Ising model on the Shastry–Sutherland lattice, with J₁, J₂, J₃, W₁, W₂ and h

The infinite Shastry–Sutherland lattice has sites (1,−2), (−2,−1), (2,1), (−1,2), repeated with periods (6,0) and (0,6), with metric R² = x² + y². Each site has a spin σ = ±1, and H = Σ J σᵢσⱼ + Σ W σᵢσⱼσₖ − Σ h σᵢ, counting each pair once, with couplings labelled by symmetry class. W₁ acts on every image of the triangle (2,1), (−1,2), (1,4) (1 per site). W₂ acts on every image of the right triangle (1,−2), (2,1), (−1,2) (2 per site).

class | R² | example | pairs per site
1 | 8 | (4,−1) to (2,1) | 1/2
2 | 10 | (2,1) to (−1,2) | 2
3 | 20 | (−2,−1) to (2,1) | 1

Bound the ground-state energy per site, E₀, for (J₁, J₂, J₃, W₁, W₂, h) = (−8, 3, 6, −3, 1, 5), (5, −1, 1, −1, 1, 6), (3, 1, −1, 1, 1, 2), (3, 2, 1, 1, −1, 1) and (10, 1, −9, −4, 2, 4).

With spatial averages M = ⟨σ⟩, C = ⟨σᵢσⱼ⟩ and T = ⟨σᵢσⱼσₖ⟩, the energy per site is E = (1/2)J₁C₁ + 2J₂C₂ + J₃C₃ + W₁T₁ + 2W₂T₂ − hM. An inequality that holds in every state of a small cluster can be averaged over all the cluster's symmetry images. That makes it a linear constraint on these moments in any configuration, periodic or not. Below, a, b, c, … are the values on a cluster's sites, in order, and brackets give the classes of their pairs. Each step adds a constraint that the last optimum violates, and minimizes E again. The steps were picked from a wider search, with the final certificate known.

For (−8, 3, 6, −3, 1, 5), E = −5M − 4C₁ + 6C₂ + 6C₃ − 3T₁ + 2T₂. Term by term, E ≥ −26 at the moments (M, C₁, C₂, C₃, T₁, T₂) = (1, 1, −1, −1, 1, −1).
On the pair a (−2,−1), b (2,1) [in class 3], L₁ = ⟨(1−a)(1−b)⟩ = 1 − 2M + C₃ ≥ 0. It was −2 at the last optimum; now linear programming gives E ≥ −21 at (0, 1, −1, −1, 1, −1).
On the right triangle a (1,−2), b (2,1), c (−1,2) [ab, bc in class 2; ac in 3], ⟨(a+b+c)²⟩ = 3 + 4C₂ + 2C₃ ≥ 1, as the sum is odd, so L₂ = 1 + 2C₂ + C₃ ≥ 0. It was −2; now E ≥ −15 at (0, 1, 0, −1, 1, −1).
On (2,1), (−1,2), (1,4) [bc in class 1; abc in T₁], ⟨(1+a)(1−b)(1+c) + (1+a)(1+b)(1−c)⟩ = 2 + 2M − 2C₁ − 2T₁, so L₃ = 1 + M − C₁ − T₁ ≥ 0. It was −1; now E ≥ −14 at (1, 1, −1, 1, 1, −1).
On (2,1), (−1,2) [in class 2], L₄ = ⟨(1−a)(1−b)⟩ = 1 − 2M + C₂ ≥ 0. It was −2; now E ≥ −38/3 at (1/3, 1, −1/3, −1/3, 1/3, −1).
On the square a (1,−2), b (−2,−1), c (2,1), d (−1,2) [ab, ac, bd, cd in 2; ad, bc in 3], ⟨(a+b+c+d−1)²⟩ = 5 − 8M + 8C₂ + 4C₃ ≥ 1, so L₅ = 1 − 2M + 2C₂ + C₃ ≥ 0. It was −2/3; now E ≥ −12 at (0, 1, 0, −1, 0, −1).
On (1,−2), (2,1), (−1,2) [ab, bc in 2; ac in 3; abc in T₂], L₆ = ⟨(1−a)(1+b)(1−c)⟩ = 1 − M − 2C₂ + C₃ + T₂ ≥ 0. It was −1; now E ≥ −21/2 at (0, 1, −1/4, −1/2, 0, −1).
On the sites of L₆, L₇ = ⟨(1+a)(1+b)(1+c)⟩ = 1 + 3M + 2C₂ + C₃ + T₂ ≥ 0. It was −1; now E ≥ −10 at (1/5, 1, −1/5, −1/5, 1/5, −1).
The certificate is E + 10 = 3L₃ + 4L₅ + (3/2)L₆ + (1/2)L₇ + (1 − C₁), in which no term is negative. From above, a search of periodic cells suggests σ = −1 only where x + y ≡ 1 mod 4 (8-site cell). Per cell 0 of 4, 8 of 16 and 8 of 8 pairs are antiparallel, and the moments are (0, 1, 0, −1, 0, 0), so E₀ = −10.
Relative to the ordering energy (a uniformly random configuration’s energy minus this one’s), 10, the gap went 160%, 110%, 50%, 40%, 27%, 20%, 5.0%, 0, and dropping one constraint reopens it to 30% (L₃), 27% (L₅), 12% (L₆) or 5.0% (L₇). The simpler choice of σ = −1 only where x ≡ 1 mod 2 (4-site cell) has moments (0, 1, −1, 1, 0, 0), so the certificate's nonzero term is L₆ = 4, and it lies (3/2)·4 = 6 above the lower bound.

For (5, −1, 1, −1, 1, 6), E = −6M + (5/2)C₁ − 2C₂ + C₃ − T₁ + 2T₂. With L₁ to L₇, E ≥ −17/2 at (1, −1, 1, 1, 1, 1).
On (4,−1), (2,1) [in class 1], L₈ = ⟨(1−a)(1−b)⟩ = 1 − 2M + C₁ ≥ 0. It was −2; now E ≥ −11/2 at (3/5, 1/5, 1/5, 1, 1, −1).
On (2,1), (−1,2), (1,4) [bc in 1; ab, ac in 2; abc in T₁], L₉ = ⟨(1−a)(1−b)(1−c)⟩ = 1 − 3M + C₁ + 2C₂ − T₁ ≥ 0. It was −6/5, but (0, −1, 1/2, 1, 1, −1) still reaches −11/2.
On (2,1), (−1,2), (1,4) [bc in 1; ab, ac in 2], (b+c−a)² ≥ 1 gives L₁₀ = 1 + C₁ − 2C₂ ≥ 0. It was −1; now E ≥ −29/6 at (1/3, −1/3, 1/3, 1, 1/3, −1).
On (1,−2), (2,1), (−1,2) [ac in class 3; abc in T₂], ⟨(1−a)(1−b)(1+c) + (1+a)(1−b)(1−c)⟩ = 2 − 2M − 2C₃ + 2T₂, so L₁₁ = 1 − M − C₃ + T₂ ≥ 0. It was −4/3; now E ≥ −9/2 at (0, −1, 0, 0, 0, −1).
On the square a (1,−2), b (−2,−1), c (2,1), d (−1,2), add these lines, whose means follow the arrows:
  a + b + c + d → 4M
  2(ab + ac + bd + cd) → 8C₂
  2(ad + bc) → 4C₃
  3(abc + abd + acd + bcd) → 12T₂
Over 2⁴ states the least sum is −4, so L₁₂ = 1 + M + 2C₂ + C₃ + 3T₂ ≥ 0. It was −2; now E ≥ −43/10 at (1/5, −3/5, 1/5, 1/5, 1/5, −3/5).
The certificate is E + 43/10 = (13/10)L₆ + (7/10)L₈ + L₉ + (4/5)L₁₀ + (2/5)L₁₁ + (1/10)L₁₂. Take σ = −1 only where 4x + 3y ≡ 1, 2, 7, 10, 14, 17, 22, 23 mod 30 (20-site cell). Per cell 8 of 10, 16 of 40 and 8 of 20 pairs are antiparallel, which matches the optimum, so E₀ = −43/10.
Relative to the ordering energy, 43/10, the gap went 98%, 28%, 28%, 12%, 4.7%, 0, and dropping one constraint reopens it to 40% (L₆), 11% (L₈), 19% (L₉), 16% (L₁₀), 12% (L₁₁) or 4.7% (L₁₂). For general couplings the multipliers are (3J₃ + 2W₂ + 2h − 2J₁ − 4J₂ − 2W₁)/10 on L₆, (2J₁ + 4J₂ + 2J₃ + 17W₁ − 2W₂ + 3h)/10 on L₈, −W₁ on L₉, (3J₁ − 4J₂ − 2J₃ − 7W₁ + 2W₂ − 3h)/10 on L₁₀, (6W₂ + h − J₁ − 2J₂ − 6J₃ − W₁)/10 on L₁₁ and (J₁ + 2J₂ + J₃ + W₁ + 4W₂ − h)/10 on L₁₂. Varying J₂ alone, the proof holds for −3/2 ≤ J₂ ≤ 1. Below −3/2 the structure is beaten by σ = +1 everywhere, with moments (1, 1, 1, 1, 1, 1). Above 1 it is beaten by σ = −1 only where y ≡ 1 mod 3 (4-site cell), with moments (0, −1, 0, −1, 0, 0).

For (3, 1, −1, 1, 1, 2), E = −2M + (3/2)C₁ + 2C₂ − C₃ + T₁ + 2T₂. With L₁ to L₁₂, E ≥ −69/14 at (−1/7, −1, −5/7, 1, −1, −1/7).
On the sites of L₁₀, (a+b+c)² ≥ 1 gives L₁₃ = 1 + C₁ + 2C₂ ≥ 0. It was −10/7; now E ≥ −4 at (0, −1, 0, 1/2, −1, −1/2).
On the sites of L₉, L₁₄ = ⟨(1+a)(1+b)(1+c)⟩ = 1 + 3M + C₁ + 2C₂ + T₁ ≥ 0. It was −1; now E ≥ −23/6 at (1/3, −1/3, −1/3, 1/3, −1, −1/3).
The certificate is E + 23/6 = (3/4)L₈ + (5/4)L₁₁ + (1/4)L₁₂ + (7/12)L₁₃ + (1/6)L₁₄ + (5/6)(1 + T₁). Take σ = −1 only where y ≡ 1, 5 mod 9 (12-site cell). Per cell 4 of 6, 16 of 24 and 4 of 12 pairs are antiparallel, which matches the optimum, so E₀ = −23/6.
Relative to the ordering energy, 23/6, the gap went 29%, 4.3%, 0, and dropping one constraint reopens it to 13% (L₈), 29% (L₁₁), 9.2% (L₁₂) or 4.3% (L₁₄). Dropping just L₁₃ costs nothing. As C₁ = −1/3 + L₈ − (2/3)L₁₃ + (2/3)L₁₄ − (2/3)(1 + T₁), any configuration within ε of E₀ has −1/3 − (8/7)ε ≤ C₁ ≤ −1/3 + 4ε.

For (3, 2, 1, 1, −1, 1), E = −M + (3/2)C₁ + 4C₂ + C₃ + T₁ − 2T₂. With L₁ to L₁₄, E ≥ −29/6 at (1/3, −1/3, −1/3, 1/3, −1, 1).
On the sites of L₆, L₁₅ = ⟨(1−a)(1−b)(1−c)⟩ = 1 − 3M + 2C₂ + C₃ − T₂ ≥ 0. It was −4/3; now E ≥ −7/2 at (1/4, −1/2, −1/8, 1, −1, 1).
On the sites of L₁₂, add:
  −(a + b + c + d) → −4M
  2(ab + ac + bd + cd) → 8C₂
  2(ad + bc) → 4C₃
  −3(abc + abd + acd + bcd) → −12T₂
Over 2⁴ states the least sum is −4, so L₁₆ = 1 − M + 2C₂ + C₃ − 3T₂ ≥ 0. It was −3/2; now E ≥ −17/6 at (1/3, −1/3, −1/3, 1, −1, 1/3).
On a (1,−2), b (4,−1), c (2,1), d (−1,2), e (1,4), add:
  c + d − e − 2b → −M
  2bc + de → 3C₁
  2ab + ce − cd → 2C₂
  −2ad → −2C₃
  2be − 2bd → 0, in a further class 5, with R² = 34
  2abc + cde → 3T₁
  −2acd → −2T₂
Over 2⁵ states the least sum is −5, so L₁₇ = 5 − M + 3C₁ + 2C₂ − 2C₃ + 3T₁ − 2T₂ ≥ 0. It was −8/3; now E ≥ −27/10 at (1/5, −3/5, −1/5, 1/5, −3/5, 1/5).
The certificate is E + 27/10 = (1/2)L₈ + (17/20)L₁₄ + (7/10)L₁₅ + (2/5)L₁₆ + (1/20)L₁₇. Take σ = −1 only where 2x − y ≡ 0, 1, 3, 4 mod 10 (20-site cell). Per cell 8 of 10, 24 of 40 and 8 of 20 pairs are antiparallel, which matches the optimum, so E₀ = −27/10.
Relative to the ordering energy, 27/10, the gap went 79%, 30%, 4.9%, 0, and dropping one constraint reopens it to 7.4% (L₈), 30% (L₁₄), 9.4% (L₁₅), 30% (L₁₆) or 4.9% (L₁₇). For general couplings the multipliers are (J₁ − 2J₂ + 2J₃)/2 on L₈, J₂ − J₃ − W₁ on L₁₃, (3J₁ − 6J₂ + 18J₃ + 11W₁ + 6W₂ − 3h)/20 on L₁₄, (4J₂ + 3J₃ + 6W₁ + 6W₂ + 2h − 2J₁)/10 on L₁₅, (J₁ − 2J₂ + J₃ − 3W₁ − 8W₂ − h)/10 on L₁₆ and (2J₂ + 3W₁ + h − J₁ − 6J₃ − 2W₂)/20 on L₁₇. Varying h alone, the proof holds for 0 ≤ h ≤ 5. Above 5 the structure is beaten by σ = −1 only where y ≡ 1, 5 mod 9 (12-site cell), with moments (1/3, −1/3, −1/3, 1/3, −1, −1/3).

For (10, 1, −9, −4, 2, 4), E = −4M + 5C₁ + 2C₂ − 9C₃ − 4T₁ + 4T₂. With L₁ to L₁₇, E ≥ −18 at (−1/3, −1, 0, 1, 1, −1/3).
On the sites of L₉, L₁₈ = ⟨(1−a)(1+b)(1+c)⟩ = 1 + M + C₁ − 2C₂ − T₁ ≥ 0. It was −4/3; now E ≥ −46/3 at (−1/3, −1/3, −1/3, 1, 1, −1/3).
On a (1,−2), b (−4,1), c (2,1), d (−1,2), e (1,4) [de in 1; ac, bd, cd, ce in 2; ad in 3; ab, be in 5; ae, bc in a further class 6, with R² = 36], ⟨(b+c+2d+e−a+1)²⟩ = 9 + 8M + 4C₁ + 8C₂ − 4C₃ ≥ 1, so L₁₉ = 2 + 2M + C₁ + 2C₂ − C₃ ≥ 0. It was −2/3; now E ≥ −72/5 at (−1/5, −1/5, −1/5, 1, 1, −1/5).
On the sites of L₁₇, add:
  b + e − c → M
  bc + de → 2C₁
  3ab + ce → 4C₂
  −3ad → −3C₃
  2be − 2bd → 0, in class 5
  −(abc + cde) → −2T₁
  acd → T₂
Over 2⁵ states the least sum is −5, so L₂₀ = 5 + M + 2C₁ + 4C₂ − 3C₃ − 2T₁ + T₂ ≥ 0. It was −8/5; now E ≥ −14 at (0, −1, 0, 1, 0, 0).
The certificate is E + 14 = L₉ + (7/2)L₁₁ + L₁₃ + 2L₁₈ + (1/2)L₂₀ + 4(1 − C₃). Take σ = −1 only where 3x − y ≡ 1, 11 mod 12 (8-site cell). Per cell 4 of 4, 8 of 16 and 0 of 8 pairs are antiparallel, which matches the optimum, so E₀ = −14.
Relative to the ordering energy, 14, the gap went 29%, 9.5%, 2.9%, 0, and dropping one constraint reopens it to 4.8% (L₉), 19% (L₁₁), 7.1% (L₁₈) or 2.9% (L₂₀). Dropping just L₁₃ costs nothing. As T₁ = −(1/4)L₉ + (3/8)L₁₁ + L₁₃ − (3/8)L₂₀ + (3/4)(1 − C₃), any configuration within ε of E₀ has −(3/4)ε ≤ T₁ ≤ ε.

The searches whose results were kept took 0.4 s.